# A lower bound from separate bonds, with squares for the couplings between them: one N–H σ bond and one N–N σ bond of the molecule C=C(N)N(C)N with its N6–H15 bond stretched to 2.20 Å

The molecule C₃H₉N₃ (SMILES C=C(N)N(C)N, with its heavy atoms numbered from the left), with its N6–H15 bond stretched from 1.02 to 2.20 Å. Bond lengths in Å: N4–N6 1.41. We keep 4 electrons in 4 atom-centred combinations of RHF/6-31G* orbitals, and freeze the other 44. They are 1 = sp(N4→N6), 2 = sp(N6→N4), 3 = p(N6→H15), 4 = s(H15). Only the Coulomb integrals (pp|qq) and the larger exchange integrals (pq|pq) are kept, and the mean field of the others is included in h.

H = Σ h_pq E_pq + ½ Σ (pq|rs) (E_pq E_rs − δ_qr E_ps), where E_pq = a†_p↑ a_q↑ + a†_p↓ a_q↓. It is defined by these rounded integrals, in units of 10 millihartree, with h_pq = h_qp and (pq|rs) = (qp|rs) = (rs|pq). Any others are zero.
h11 = −182, h22 = −203, h33 = −180, h44 = −117, h12 = −47, h14 = −1, h23 = −4, h34 = −8
(11|11) = 94, (11|22) = 54, (11|33) = 40, (11|44) = 21, (22|22) = 90, (22|33) = 66, (22|44) = 24, (33|33) = 67, (33|44) = 27, (44|44) = 59
(23|23) = 6

Proved bounds are rounded outwards, the gaps between them come from the printed numbers, and a number after “at most” is rounded up. Means, estimates and other approximate numbers below are rounded one at a time, so a list of them can miss its exact total in the last digit, and one that shows as zero may just be small. The bounds and gains that are used to compare choices come from unrounded coefficients, so a proof with rounded ones can differ from them. Choices that are combined are tuned again together, so their gains do not simply add.

The aim is to bound the lowest energy E of 4 electrons from below, while solving nothing larger than two orbitals. Write E12 for E_pq with p = 1 and q = 2, n1 = E11, T12 = E12 + E21, d1 = n1 (n1 − 1)/2 for double occupation, and |X|² = X†X.

An exchange integral K = (pq|pq) contributes −½ K n_p n_q − 2K S_p·S_q + K P_pq to H, where S_p is the spin in orbital p and P_pq = (E_pq² + E_qp²)/2 moves a pair. Between fragments, count its first term as part of the Coulomb repulsion.

## Choosing the fragments

Keep together pairs of orbitals that form bonds in the Hartree–Fock state, and give each fragment the number of electrons that it has there, rounded:
A: orbitals 1 and 2, joined by h12 = −47, with two electrons
B: orbitals 3 and 4, joined by h34 = −8, with two electrons
Solving each bond in the mean field of the rest gives occupations near m = (1, 1, 1, 1). The potential that these put on each orbital from the other fragments is (61, 87, 103, 45). Measure each fragment's excess of electrons Q, and each bond's dipole D, from them:
QA = n1 + n2 − 2, QB = n3 + n4 − 2
DA = (n1 − n2)/2, DB = (n3 − n4)/2

Then, with the mean field's double counting as the constant,
H = −148 + HA + HB + W − T14 − 4 T23 − 12 S2·S3 + 6 P23
HA = −121 n1 − 116 n2 + 94 d1 + 90 d2 + 54 n1 n2 − 47 T12
HB = −77 n3 − 72 n4 + 67 d3 + 59 d4 + 27 n3 n4 − 8 T34
W = 37 QA QB + 29 QA DB − 13 QB DA − 20 DA DB

## A trial state

Each bond's lowest singlet comes from a 3 × 3 matrix. With the electrons created in the order of their orbitals, up before down, the fragments' states are close to
φA = 42|20⟩ + 50|↑↓⟩ − 50|↓↑⟩ + 40|02⟩, with ⟨HA⟩ ≈ −259.93 and ⟨DA²⟩ ≈ 0.40
φB = 20|20⟩ + 50|↑↓⟩ − 50|↓↑⟩ + 18|02⟩, with ⟨HB⟩ ≈ −128.08 and ⟨DB²⟩ ≈ 0.13
From the unrounded means, their product Φ has an energy of about −536.02. Mixing in a little of what the couplings do to it, in amounts that are tuned numerically with the whole of H, gives
ψ = (1 + 0.1 DA DB − 0.02 E13 + 0.04 E23 + 0.04 E32) Φ
and summing exactly over its determinants shows that E ≤ −536.31.

## A first bound

Each T lies between −2 and 2, so the hops between fragments contribute at least −10. Each P_pq − 2 S_p·S_q is at least −1, as its two parts act on different occupations, so the exchange contributes at least −6. W has only cross terms, and since 2xy ≥ −x² − y², it becomes a sum of squares once enough of each Q² and D² is added. What is added is subtracted from that fragment's Hamiltonian. The amounts are tuned numerically. A Q² costs nothing so long as the fragment still prefers its own number of electrons, but a D² costs its mean value, so the tuning keeps those small.

Completing squares exactly, with the last Q eliminated, confirms that
W + 55.9 QA² + 24 QB² + 10.9 DA² + 20.1 DB² ≥ 0.
Subtract from each fragment's Hamiltonian all the terms that were added for it to complete squares, and also μQ, with μ = −17, which changes nothing as the Q add up to zero. Its lowest levels with each number of electrons, rounded down, are then these.

| fragment | 0 | 1 | 2 | 3 | 4 |
| --- | --- | --- | --- | --- | --- |
| A | −257.60 | −241.20 | −264.46 | −244.13 | −263.60 |
| B | −130.00 | −128.91 | −131.93 | −126.67 | −126.00 |

Adding the lowest of each gives E ≥ −148 − 10 − 6 − 264.46 − 131.93 = −560.39.

The lower bound is at most 24.08 below the upper bound. Evaluating each nonnegative part in ψ shows where that slack lies.

| part | slack |
| --- | --- |
| the bound on the hops | 9.67 |
| the bound on the exchange | 6.01 |
| the quadratic form | 6.81 |
| fragment A, above its lowest level | 0.25 |
| fragment B, above its lowest level | 1.34 |

## What to improve

The couplings lower the energy from Φ to ψ by only about 0.29, as they act at second order, while this bound pays for them at first order. The cure is to use squares whose large part gives zero on Φ.

For the hops, it may help to use each bond's bonding and antibonding orbitals, which are nearly full and nearly empty unless the bond is stretched. Name them after the bond, with a star for antibonding. Before normalizing, simple ones are
A = (1, 1) and A* = (1, −1) on orbitals 1 and 2, with ⟨nA*⟩ ≈ 0.02 in φA
B = (1, 1) and B* = (1, −1) on orbitals 3 and 4, with ⟨nB*⟩ ≈ 0.34 in φB
Between the normalized orbitals, the hops are
−2.5 T(A, B) − 1.5 T(A, B*) + 1.5 T(A*, B) + 2.5 T(A*, B*)

With the best coefficients, better squares would gain this much (computed, not proved).

| better squares for | gain |
| --- | --- |
| the hops as they stand | 6.80 |
| the hops in terms of bonding and antibonding orbitals | 7.89 |
| the exchange | 4.61 |
| the dipoles | 7.71 |

Combined with the exchange and the dipoles, the two ways of treating the hops would gain about 20.42 and 20.70 in all, when tuned together. Treat the hops in terms of bonding and antibonding orbitals, the exchange and the dipoles.

Besides rounding, two things can make a proof fall short: its tuning leaves safety margins, and it doesn't split a coupling between two fragments if either unrounded part would be under a fifth of it.

## Squares for the hops that Pauli's principle blocks

A hop τ T between two nearly full orbitals p and q can hardly act. Summing over spin, |α a_p† − τ a_q†|²/α = τ T_pq + α (2 − n_p) + (τ²/α)(2 − n_q), in which both new terms nearly vanish on Φ. Between two nearly empty orbitals, use |α a_p + τ a_q|²/α in the same way. With α tuned, and rounding up,
−2.5 T(A, B) + 6.9(2 − nA) + 0.91(2 − nB) ≥ 0
2.5 T(A*, B*) + 6.6 nA* + 0.95 nB* ≥ 0

Bond B doesn't fit that premise well: 2 − nB and nB* both have a mean of about 0.34 in Φ, so its terms don't nearly vanish, and its squares, though still valid, can leave more slack.

## Squares for the charge transfer

Let [Q > 0] and [Q < 0] project on too many and too few electrons in the fragment of orbital p. Removing an electron from p either starts from Q > 0 or ends at Q < 0, so, summing over spin,
|α a_p [Q > 0] + τ a_q|²/α + |α′ a_p† [Q < 0] − τ a_q†|²/α′ = τ T_pq + α n_p [Q > 0] + (τ²/α) n_q + α′ (2 − n_p) [Q < 0] + (τ²/α′)(2 − n_q).
The terms with α and α′ act only on ionized fragments, whose levels have room to come down. A hop's coefficient can be split into a part τ for each of its ends, to use the room in both fragments. With tuned values, and rounding up,
−1.5 T(A, B*) + 10 nB* [QB > 0] + 0.23 nA + 2(2 − nB*) [QB < 0] + 1.13(2 − nA) ≥ 0
T(A*, B) + 8.8 nA* [QA > 0] + 0.12 nB + 4.6(2 − nA*) [QA < 0] + 0.22(2 − nB) ≥ 0
0.5 T(A*, B) + 0.94 nB [QB > 0] + 0.27 nA* + 3.7(2 − nB) [QB < 0] + 0.07(2 − nA*) ≥ 0

## Squares for the exchange

The spin S_p of one orbital in a bond turns the bond's singlet into its triplet. So does the anti-Hermitian spin current S_pq − S_qp, where S_pq = ½ a_p† σ a_q with σ the Pauli matrices. A combination Y of the two annihilates the singlet if, apart from its sign, the current's coefficient is the covalent amplitude divided by the sum of the ionic ones. Rounding that gives
Y2 = S2 + 0.61(S12 − S21)

For a spin S_r in another fragment, summing over components, |α Y_p + ½ τ S_r|²/α = τ S_p·S_r + α |Y_p|² + (τ²/4α) S_r², and α can grow until an excited level of p's fragment comes down to its ground state. With tuned values, and rounding up,
−12 S2·S3 + 37|Y2|² + 0.98 S3² ≥ 0

Removing a pair from orbital p, with b_p = a_p↓ a_p↑, either starts from Q > 0 in its fragment or ends at Q < −1. With brackets for the projectors on these, and e_p = 1 − n_p + d_p for an empty orbital, the squares |α b_p [Q > 0] + τ b_q|²/α + |α′ b_p† [Q < −1] + τ b_q†|²/α′ give, after rounding up,
6 P23 + 22.8 d2 [QA > 0] + 1.58 d3 + 16.9 e2 [QA < −1] + 2.14 e3 ≥ 0

## Squares for the dispersion

Give half of each product of two dipoles to each of its bonds. The terms of W with a dipole are then Σ D V, where the fields are
VA = −13 QB − 10 DB
VB = 29 QA − 10 DA
D doesn't vanish on a bond's state φ, but the anti-Hermitian current E_pq − E_qp excites φ in nearly the same way. So R = D + y (E_pq − E_qp) nearly annihilates it, when y minimizes the length of Rφ:
RA = DA − 0.41(E12 − E21), with ⟨|RA|²⟩ ≈ 0.000 in φA
RB = DB − 0.19(E34 − E43), with ⟨|RB|²⟩ ≈ 0.000 in φB
The current drops out of the cross term of the square w |R + V/2w|² = w |R|² + D V + V²/4w, because it commutes with V. That replaces D V by −V²/4w, a polarization energy, and subtracts w |R|² from the bond's Hamiltonian. So w can grow until that brings one of the bond's other levels down to φ. Tuning all the coefficients together gives w = 30.3 for A and w = 31.5 for B. What is left of W is its terms with two Q, which we call W′.

## The improved bound

Completing squares exactly, with the last Q eliminated, confirms that
W′ − VA²/121.2 − VB²/126 + 43.6 QA² + 10 QB² + 1.6 DA² + 1.6 DB² ≥ 0.
Subtract from each fragment's Hamiltonian all the terms that were added for it to complete squares, and also μQ, with μ = −21, which changes nothing as the Q add up to zero. Its lowest levels with each number of electrons, rounded down, are then these.

| fragment | 0 | 1 | 2 | 3 | 4 |
| --- | --- | --- | --- | --- | --- |
| A | −258.70 | −259.99 | −261.62 | −261.33 | −261.00 |
| B | −97.80 | −128.94 | −130.12 | −128.31 | −87.60 |

Adding the lowest of each gives E ≥ −148 − 261.62 − 130.12 = −539.74.

The lower bound is at most 3.43 below the upper bound. Evaluating each nonnegative part in ψ shows where that slack lies.

| part | slack |
| --- | --- |
| the squares for T(A, B) | 0.42 |
| the squares for T(A, B*) | 0.40 |
| the squares for T(A*, B) | 0.30 |
| the squares for T(A*, B*) | 0.41 |
| the squares for S2·S3 | 0.66 |
| the squares for P23 | 0.26 |
| the square with RA | 0.04 |
| the square with RB | 0.25 |
| the quadratic form | 0.44 |
| fragment A, above its lowest level | 0.18 |
| fragment B, above its lowest level | 0.07 |

## Result

So −539.74 ≤ E ≤ −536.31 is proved for this Hamiltonian. The window is 3.43 wide (about 34 millihartree). Diagonalizing in floating point gives E ≈ −536.48, which isn't part of the proof.